Heisenberg triangular prism of six spins with a mode that reaches three spins

With Pauli matrices X, Y, Z, and no cut-off on the quanta, whose energy is the unit,
H = h + a†a + gV(a + a†), g = 0.6,
h = 0.5(X₁X₂ + Y₁Y₂ + Z₁Z₂ + X₁X₃ + Y₁Y₃ + Z₁Z₃ + X₁X₄ + Y₁Y₄ + Z₁Z₄ + X₂X₃ + Y₂Y₃ + Z₂Z₃ + X₂X₅ + Y₂Y₅ + Z₂Z₅ + X₃X₆ + Y₃Y₆ + Z₃Z₆ + X₄X₅ + Y₄Y₅ + Z₄Z₅ + X₄X₆ + Y₄Y₆ + Z₄Z₆ + X₅X₆ + Y₅Y₆ + Z₅Z₆),
V = Z₃ + Z₅ + Z₆.
Enclose the lowest energy E.

Bounds are rounded outwards (lower ones down, upper ones up). Gaps come from the printed numbers.

h has the lowest level −6.106. With |A|² = A†A, dropping |a + gV|² leaves h − 0.36V² ≥ −6.629, where
V² = 3 + 2(Z₃Z₅ + Z₃Z₆ + Z₅Z₆).
The bound ignores the commutators
C = [h, V] = −i(X₁Y₃ − Y₁X₃ + X₂Y₃ − Y₂X₃ + X₂Y₅ − Y₂X₅ + X₄Y₅ − Y₄X₅ + X₄Y₆ − Y₄X₆),
D = [V, C] = −2(X₁X₃ + Y₁Y₃ + X₂X₃ + Y₂Y₃ + X₂X₅ + Y₂Y₅ + X₄X₅ + Y₄Y₅ + X₄X₆ + Y₄Y₆),
C†C = 10 + 2(X₁X₂ + Y₁Y₂ − Z₁Z₃ − Z₂Z₃ + X₂X₄ + Y₂Y₄ − Z₂Z₅ + X₃X₅ + Y₃Y₅ − Z₄Z₅ − Z₄Z₆ + X₅X₆ + Y₅Y₆) + 2(X₁X₂Y₃Y₅ − X₁Y₂Y₃X₅ − Y₁X₂X₃Y₅ + Y₁Y₂X₃X₅ + X₁Y₃X₄Y₅ − X₁Y₃Y₄X₅ − Y₁X₃X₄Y₅ + Y₁X₃Y₄X₅ + X₁Y₃X₄Y₆ − X₁Y₃Y₄X₆ − Y₁X₃X₄Y₆ + Y₁X₃Y₄X₆ + X₂Y₃X₄Y₅ − X₂Y₃Y₄X₅ − Y₂X₃X₄Y₅ + Y₂X₃Y₄X₅ + X₂Y₃X₄Y₆ − X₂Y₃Y₄X₆ − Y₂X₃X₄Y₆ + Y₂X₃Y₄X₆ + X₂X₄Y₅Y₆ − X₂Y₄Y₅X₆ − Y₂X₄X₅Y₆ + Y₂Y₄X₅X₆).

Eigenstates have ⟨[H, Va]⟩ = ⟨(C − V)a − gV²⟩ = 0. Adding cg times this and its adjoint turns the square into |a + g(1 − c)V − gcC|², and leaves h − g²[(1 + c²)V² − c(1 − c)D + c²C†C]. Its lowest level, a lower bound on E for any c, is at least −6.493 at c = 0.05, −6.405 at 0.1, −6.363 at 0.15, −6.368 at 0.2 and −6.419 at 0.25 (near the best of eleven values tried, 20 ms in all). For c = 0.15 the operator is
h − 0.3681V² + 0.0459D − 0.0081C†C = −1.1853 + 0.4838(X₁X₂ + Y₁Y₂ + X₅X₆ + Y₅Y₆) + 0.5(Z₁Z₂ + X₁X₄ + Y₁Y₄ + Z₁Z₄ + X₃X₆ + Y₃Y₆) + 0.4082(X₁X₃ + Y₁Y₃ + X₂X₃ + Y₂Y₃ + X₂X₅ + Y₂Y₅ + X₄X₅ + Y₄Y₅ + X₄X₆ + Y₄Y₆) + 0.5162(Z₁Z₃ + Z₂Z₃ + Z₂Z₅ + Z₄Z₅ + Z₄Z₆) − 0.0162(X₂X₄ + Y₂Y₄ + X₃X₅ + Y₃Y₅) − 0.7362Z₃Z₅ − 0.2362(Z₃Z₆ + Z₅Z₆) − 0.0162(X₁X₂Y₃Y₅ − X₁Y₂Y₃X₅ − Y₁X₂X₃Y₅ + Y₁Y₂X₃X₅ + X₁Y₃X₄Y₅ − X₁Y₃Y₄X₅ − Y₁X₃X₄Y₅ + Y₁X₃Y₄X₅ + X₁Y₃X₄Y₆ − X₁Y₃Y₄X₆ − Y₁X₃X₄Y₆ + Y₁X₃Y₄X₆ + X₂Y₃X₄Y₅ − X₂Y₃Y₄X₅ − Y₂X₃X₄Y₅ + Y₂X₃Y₄X₅ + X₂Y₃X₄Y₆ − X₂Y₃Y₄X₆ − Y₂X₃X₄Y₆ + Y₂X₃Y₄X₆ + X₂X₄Y₅Y₆ − X₂Y₄Y₅X₆ − Y₂X₄X₅Y₆ + Y₂Y₄X₅X₆).

The adiabatic bound works with the coordinate q = (a + a†)/2 instead. The zero-point energy of an oscillator of frequency κ gives a†a ≥ (1 − κ²)q² − (1 − κ)/2, and what is left can be minimized at each q. The lowest level of h + 1.2qV is concave in q, so it lies above its chords, and its slope is at most 3.6 in size. At q = 0, ±0.4, …, ±2.4 it is at least −6.106, −6.209, −6.496, −7.327, −8.634, −9.98, −11.348. With κ = 0.15 the worst piece is −3.25 − 3.365q + 0.9775q² − 0.425, at q ≈ 1.721, so E ≥ −6.571. A finer and wider grid gives −6.557 at κ = 0.1, and a coherent state at q = 0 gives E ≤ −6.105.

Ritz gives −6.219 with 1 quantum, −6.2383 with 2, −6.24439 with 4 and −6.2449842 with 8. From below, E ≥ x if every 64×64 pivot Fₙ = h + n − x − (n + 1)g²VFₙ₊₁⁻¹V is positive, where a completed square shows Fₙ ≥ n/2 for large n. With that and Ritz at 24 quanta, E is in [−6.2449873, −6.2449872] (0.1 s). Relative to the shift from h's level (≈ 0.139) the gaps are 276% (square), 85% (commutator) and 224% (adiabatic).

uncertified means | h | V² | D | C†C
lowest level at c = 0 | −5.91 | 1.99 | 8.96 | 14.38
at c = 0.15 | −6.00 | 1.70 | 8.31 | 14.28
Ritz state, with ⟨a†a⟩ ≈ 0.083 | −5.96 | 1.41 | 7.55 | 15.46

As g varies, with the lower bounds on the left:
g | square | commutator (c) | adiabatic (κ) | E | coherent state
0.15 | −6.133 | −6.119 (0.15) | −6.126 (0.96) | [−6.113, −6.112] | −6.105
0.3 | −6.217 | −6.161 (0.15) | −6.181 (0.85) | [−6.136, −6.135] | −6.105
0.45 | −6.368 | −6.235 (0.15) | −6.281 (0.65) | [−6.177, −6.176] | −6.105
0.6 | −6.629 | −6.363 (0.15) | −6.557 (0.1) | [−6.245, −6.244] | −6.105
0.9 | −9.959 | −9.883 (0.05) | −10.326 (0.05) | [−9.842, −9.841] | −9.830
1.2 | −15.459 | −15.407 (0.03) | −15.877 (0) | [−15.380, −15.379] | −15.370